Relaxation of a shock in a biased exclusion process with up to 2 particles a site

A particle hops from a site with a to a neighbour with b at rate u(a)v(b) times 3/4 to the right and 1/4 to the left, where u(1…2) = 3, 1 and v(0…1) = 3, 4. Detailed balance makes minus the generator similar to a symmetric H = Σhᵢ on the infinite chain. Bound Δ, the infimum of its positive spectrum over finite changes to the empty chain, the full chain and the kink that is empty on the left and full on the right.

All bounds are rounded outwards (lower ones down, upper ones up). The percentage width comes from the printed bounds, as does the percentage after “more than”, which is rounded up.

By occupations, minus the generator has these nonzero blocks on one bond:
01 10: [[9,−9], [−27,27]]/4, eigenvalues 0, 9
02 11 20: [[3,−3,0], [−36,48,−12], [0,−9,9]]/4, characteristic polynomial x(16x² − 240x + 387), eigenvalues 0, (30 − 3√57)/4, (30 + 3√57)/4
12 21: [[1,−1], [−3,3]], eigenvalues 0, 4
The largest eigenvalue of any block is at most 66/5. The slowest blocks on two bonds are
002 011 020 101 110 200: [[3,−3,0,0,0,0], [−36,57,−12,−9,0,0], [0,−9,12,0,−3,0], [0,−27,0,36,−9,0], [0,0,−36,−27,75,−12], [0,0,0,0,−9,9]]/4, eigenvalues 0, 1.45, 2.37, 6.82, 16.1, …
012 021 102 111 120 201 210: [[13,−4,−9,0,0,0,0], [−12,15,0,−3,0,0,0], [−27,0,30,−3,0,0,0], [0,−36,−36,96,−12,−12,0], [0,0,0,−9,13,0,−4], [0,0,0,−9,0,18,−9], [0,0,0,0,−12,−27,39]]/4, eigenvalues 0, 1.43, 3.54, 4.18, 9.53, …
022 112 121 202 211 220: [[3,−3,0,0,0,0], [−36,52,−4,−12,0,0], [0,−12,16,0,−4,0], [0,−9,0,12,−3,0], [0,0,−12,−36,60,−12], [0,0,0,0,−9,9]]/4, eigenvalues 0, 1.31, 2.36, 3.80, 14.1, …
122 212 221: [[1,−1,0], [−3,4,−1], [0,−3,3]], characteristic polynomial x(x² − 8x + 13), eigenvalues 0, 4 − √3, 4 + √3

Upper bounds. A lone particle or hole has the band w(1 − (√3/2)cos k), with w = 9 or 4, so Δ ≤ 0.535899. A kink's sector has exactly one zero mode, so by min–max the second level of any truncation is at least Δ. The configurations …0022…, …001122…, …0010122…, …002022…, …0012122… give [[3,−3,0,0,0], [−36,61,−9,−12,−4], [0,−27,49,0,0], [0,−9,0,15,0], [0,−12,0,0,29]]/4, whose lowest level is about 0.164 and whose second is at most 3.21. A droplet, a few particles in the empty chain or holes in the full one, has no zero mode, so its first level counts. It is taken up to translation, at k = 0. Keeping more and more configurations:
sector of | configurations kept | Δ ≤ | seconds, including any abandoned larger truncations
…0022… | 5, 19, 147 | 3.21, 1.70, 0.884 | 0.7
…00122… | 6, 22, 164 | 3.34, 1.74, 0.919 | 0.7
…00200… | 3, 5, 9, 15, 31 | 1.32, 1.19, 1.16, 1.16, 1.16 | 0.04
…002100… | 8, 19, 53, 134, 526 | 2.34, 1.75, 1.65, 1.65, 1.65 | 1
…22022… | 3, 5, 9, 15, 31 | 0.973, 0.873, 0.842, 0.839, 0.839 | 0.05
…220122… | 8, 19, 53, 134, 526 | 1.53, 1.25, 1.18, 1.17, 1.17 | 0.9

Lower bounds. Let εₘ be the least nonzero level of m consecutive terms with open ends. Terms more than 1 apart commute, so their products are ≥ 0, and ‖h‖ ≤ 66/5. Squaring the block and adding its translates, as Knabe did, then gives Δ ≥ (mεₘ − 66/5)/(m − 1), which no length below makes positive. More flexibly, a semidefinite program makes Σᵢⱼhᵢhⱼ/(m − |i − j|) − γΣhᵢ/m + Y⊗1 − 1⊗Y ≥ 0 on the block, where Y acts on the excited states of m − 1 terms, within each class of strings that they connect. Over all translates Y cancels and only distant products are missing, so H² ≥ γH and Δ ≥ γ.
m | largest matrix | εₘ ≥ | particles in it | unknowns in Y | γ | seconds
2 | 7 | 1.309 | 4 | 5 | 0.0959 | 0.03
3 | 19 | 1.071 | 6 | 57 | 0.535898 | 0.05
4 | 51 | 0.9397 | 8 | – | not run | 0.01
5 | 141 | 0.8550 | 10 | – | not run | 0.04
6 | 393 | 0.7938 | 12 | – | not run | 0.4

What mattered at m = 3. Each version of that inequality is limited by a worst block state (uncertified), whose products at distance 0, 1, … add up to about the best γ, in units of its energy. With Y = 0 it has 20, 50, 30% of its energy on successive terms, whereas Y forces equal shares.
version | % of its energy in the leading parts of h, by particles n on the bond | products by distance | γ
Y = 0 | n = 2: 71, n = 1: 29 | 4.487, −4.658, 0.0004 | none
no products beyond distance 1 | n = 2: 82, n = 1: 18, the rest: <1 | 3.542, −3.166 | 0.376
full | n = 3: 100 | 4.000, −3.464, ≈0 | 0.535898

So 0.535898 ≤ Δ ≤ 0.535899, a width of under 0.001% of the upper bound. No kink or droplet has a positive level more than 0.00019% below the lower of the lone particle's and hole's bands.